Onsager's lower bound for Ts⁷⁺

The tennessine ion Ts⁷⁺ has 110 electrons and a fixed nucleus, with H = Σᵢ(−½∇ᵢ² − 117/rᵢ) + W (continuum, nonrelativistic, atomic units), where W sums 1/rᵢⱼ over 5995 pairs. Bound its lowest energy E by replacing W with a one-electron potential.

Bounds are rounded outwards (lower ones down, upper ones up). Gaps and percentages come from the printed numbers.

The Hartree–Fock determinant [Rn] 5f¹⁴ 6d¹⁰ ¹S gives E ≤ −45391. Its repulsion, 16353, is a spherical Hartree energy of 16988 less X = 635 for exchange and self-interaction. Dropping W leaves hydrogenic shells with 2, 8, 18, 32 and 50 electrons, so E ≥ −117²(2/2 + 8/8 + 18/18 + 32/32 + 50/50) = −68445.

Smear each electron into a unit cloud ∝ exp(−|x − xᵢ|²/s²). By Newton's theorem two clouds repel by at most 1/rᵢⱼ, and the 110 clouds minus any screening charge σ have positive Coulomb energy, a square that we drop. If σ is a sum of Gaussians with charges q and radii a,

W ≥ Σᵢu(rᵢ) − D,  u(r) = Σq erf(r/√(a² + s²))/r − 1/(√(2π)s),  D = ΣΣqq′/√(π(a² + a′²)).

The electrons are now independent, so E is at least the sum of the 110 lowest levels of −½∇² − 117/r + u, less D. One Gaussian, with q = 81.5, a = 0.18 and s = 0.047, makes u = 81.5 erf(r/√0.034609)/r − 1/(0.047√(2π)) and D = 81.5²/(0.18√(2π)) ≤ 14721.53. Sturm counts bound the levels from below, per electron: 1s² −6359.71, 2s² −1239.40, 2p⁶ −1235.45, 3s² −338.67, 3p⁶ −331.37, 3d¹⁰ −315.92, 4s² −108.79, 4p⁶ −102.16, 4d¹⁰ −87.80, 4f¹⁴ −62.70, 5s² −57.85, 5p⁶ −54.99, 5d¹⁰ −49.28, 5f¹⁴ −40.85, 6s² −38.39, 6p⁶ −36.96, 6d¹⁰ −34.13, so E ≥ −33172.20 − 14721.53 ≥ −47894.

Mean radii run from 0.013 to 1.3, so let each electron take, at each r, the allowed s that makes u largest. Each row refits the parameters (the first four rows start from the later ones), and its gap is measured from −45391.

Gaussians in σ | total charge | allowed widths | E ≥ | gap | gap/X | seconds
1 | 81.5 | 0.047 | −47894 | 2503 | 3.94 | 0.6
6 | 109.76 | 0.037 | −46807 | 1416 | 2.23 | 0.5
6 | 109.88 | 0.022, 0.081 | −46288 | 897 | 1.41 | 1
6 | 110 | 0.016, 0.043, 0.14 | −46146 | 755 | 1.19 | 1
1 | 82.5 | all | −47454 | 2063 | 3.25 | 0.5
2 | 100.6 | all | −46230 | 839 | 1.32 | 0.6
3 | 106 | all | −46043 | 652 | 1.03 | 1
4 | 108.2 | all | −46017 | 626 | 0.986 | 2
5 | 109.8 | all | −46011 | 620 | 0.976 | 2
6 | 110 | all | −46010 | 619 | 0.975 | 2

Of the first row's gap, more Gaussians alone remove 43%, free widths alone 18%, and both 75%.

With the single width 0.037, (q, a) = (0.76, 0.03), (3.9, 0.046), (11.3, 0.069), (32.6, 0.16), (36.5, 0.42), (24.7, 0.95) gives D ≤ 16182.84 and, per electron, the lower bounds 1s² −6253.47, 2s² −1167.57, 2p⁶ −1154.46, 3s² −323.76, 3p⁶ −311.87, 3d¹⁰ −285.06, 4s² −101.81, 4p⁶ −95.15, 4d¹⁰ −81.20, 4f¹⁴ −59.94, 5s² −35.53, 5p⁶ −32.46, 5d¹⁰ −26.44, 5f¹⁴ −18.35, 6s² −17.19, 6p⁶ −16.09, 6d¹⁰ −14.22, so E ≥ −30624.10 − 16182.84 ≥ −46807.

The last row's (q, a) = (1.5, 0.012), (4.7, 0.031), (12.6, 0.073), (30.9, 0.17), (35.9, 0.42), (24.4, 0.94) gives D ≤ 16900.86 (the unrounded sum of self-energies near 74.8, 284, 868, 2241, 1224, 253 and cross terms near 239, 288, 307, 145, 43.9, 843, 948, 452, 138, 2375, 1197, 368, 2763, 891, 960). At a few radii, with one term for each Gaussian and the smeared electron's self-energy last, adding the terms as rounded:

r | best s | u(r) | screened charge 117 − ru
0.01 | 0.0093 | 97 + 159 + 192 + 205 + 96 + 29 − 43 = 735 | 109.7
0.03 | 0.015 | 49 + 123 + 181 + 202 + 96 + 29 − 27 = 653 | 97.4
0.1 | 0.033 | 15.0 + 46.9 + 116.2 + 181.0 + 94.4 + 29.2 − 12.1 = 470.6 | 69.9
0.3 | 0.081 | 5.0 + 15.7 + 42.0 + 100.5 + 81.2 + 28.2 − 4.9 = 267.7 | 36.7
1 | 0.29 | 1.50 + 4.70 + 12.60 + 30.90 + 35.70 + 20.73 − 1.38 = 104.75 | 12.3
3 | 1.2 | 0.50 + 1.57 + 4.20 + 10.30 + 11.96 + 8.09 − 0.33 = 36.29 | 8.1

Its lowest levels, beside those of the bare nucleus:

subshell | electrons | −117²/2n² | level ≥ | running sum
1s | 2 | −6845 | −6122.21 | −12244.42
2s | 2 | −1711 | −1124.94 | −14494.30
2p | 6 | −1711 | −1099.07 | −21088.72
3s | 2 | −761 | −313.11 | −21714.94
3p | 6 | −761 | −299.29 | −23510.68
3d | 10 | −761 | −272.85 | −26239.18
4s | 2 | −428 | −94.57 | −26428.32
4p | 6 | −428 | −87.56 | −26953.68
4d | 10 | −428 | −74.16 | −27695.28
4f | 14 | −428 | −55.17 | −28467.66
5s | 2 | −274 | −27.64 | −28522.94
5p | 6 | −274 | −24.43 | −28669.52
5d | 10 | −274 | −18.49 | −28854.42
5f | 14 | −274 | −10.64 | −29003.38
6s | 2 | −190 | −8.09 | −29019.56
6p | 6 | −190 | −6.88 | −29060.84
6d | 10 | −190 | −4.81 | −29108.94

So E ≥ −29108.94 − 16900.86 ≥ −46010, and the gap of 619 is 1.4% of the upper bound's size and 3.8% of the repulsion. Deleting each Gaussian in turn, without refitting, costs 72, 371, 1432, 3882, 1920 and 305.

Evaluating each step in the determinant splits the gap (uncertified):

source | first row | last row
smearing | 919 | 268
square: clouds about their mean | 542 | 345
square: that mean minus σ | 907 | 2
the rest: orbital relaxation, mesh and rounding | 135 | 4

The hole energy, u minus the potential of σ, stands in for exchange. Per electron:

orbital | ⟨r⟩ | s there | exchange | hole energy | ratio
1s | 0.013 | 0.010 | −41.5 | −63.3 | 1.5
2s | 0.054 | 0.022 | −17.7 | −30.7 | 1.7
2p | 0.045 | 0.019 | −17.7 | −34.0 | 1.9
3s | 0.13 | 0.039 | −9.50 | −17.1 | 1.8
3p | 0.12 | 0.037 | −9.38 | −18.0 | 1.9
3d | 0.11 | 0.035 | −9.28 | −19.1 | 2.1
4s | 0.27 | 0.072 | −5.26 | −9.65 | 1.8
4p | 0.26 | 0.070 | −5.11 | −9.88 | 1.9
4d | 0.26 | 0.070 | −4.87 | −10.1 | 2.1
4f | 0.23 | 0.062 | −4.53 | −10.3 | 2.3
5s | 0.52 | 0.14 | −2.86 | −5.26 | 1.8
5p | 0.53 | 0.14 | −2.71 | −5.22 | 1.9
5d | 0.55 | 0.15 | −2.41 | −5.01 | 2.1
5f | 0.60 | 0.16 | −1.88 | −4.52 | 2.4
6s | 1.0 | 0.29 | −1.21 | −2.42 | 2.0
6p | 1.1 | 0.32 | −1.08 | −2.27 | 2.1
6d | 1.3 | 0.39 | −0.802 | −1.92 | 2.4

Summed over the determinant's electrons, hole energies overshoot exchange by 44, 124, 165, 170, 83 and 21 in shells n = 1, 2, 3, 4, 5 and 6. The gap is 140 times the 6d orbital's binding energy, 4.41, far too coarse for ionization energies.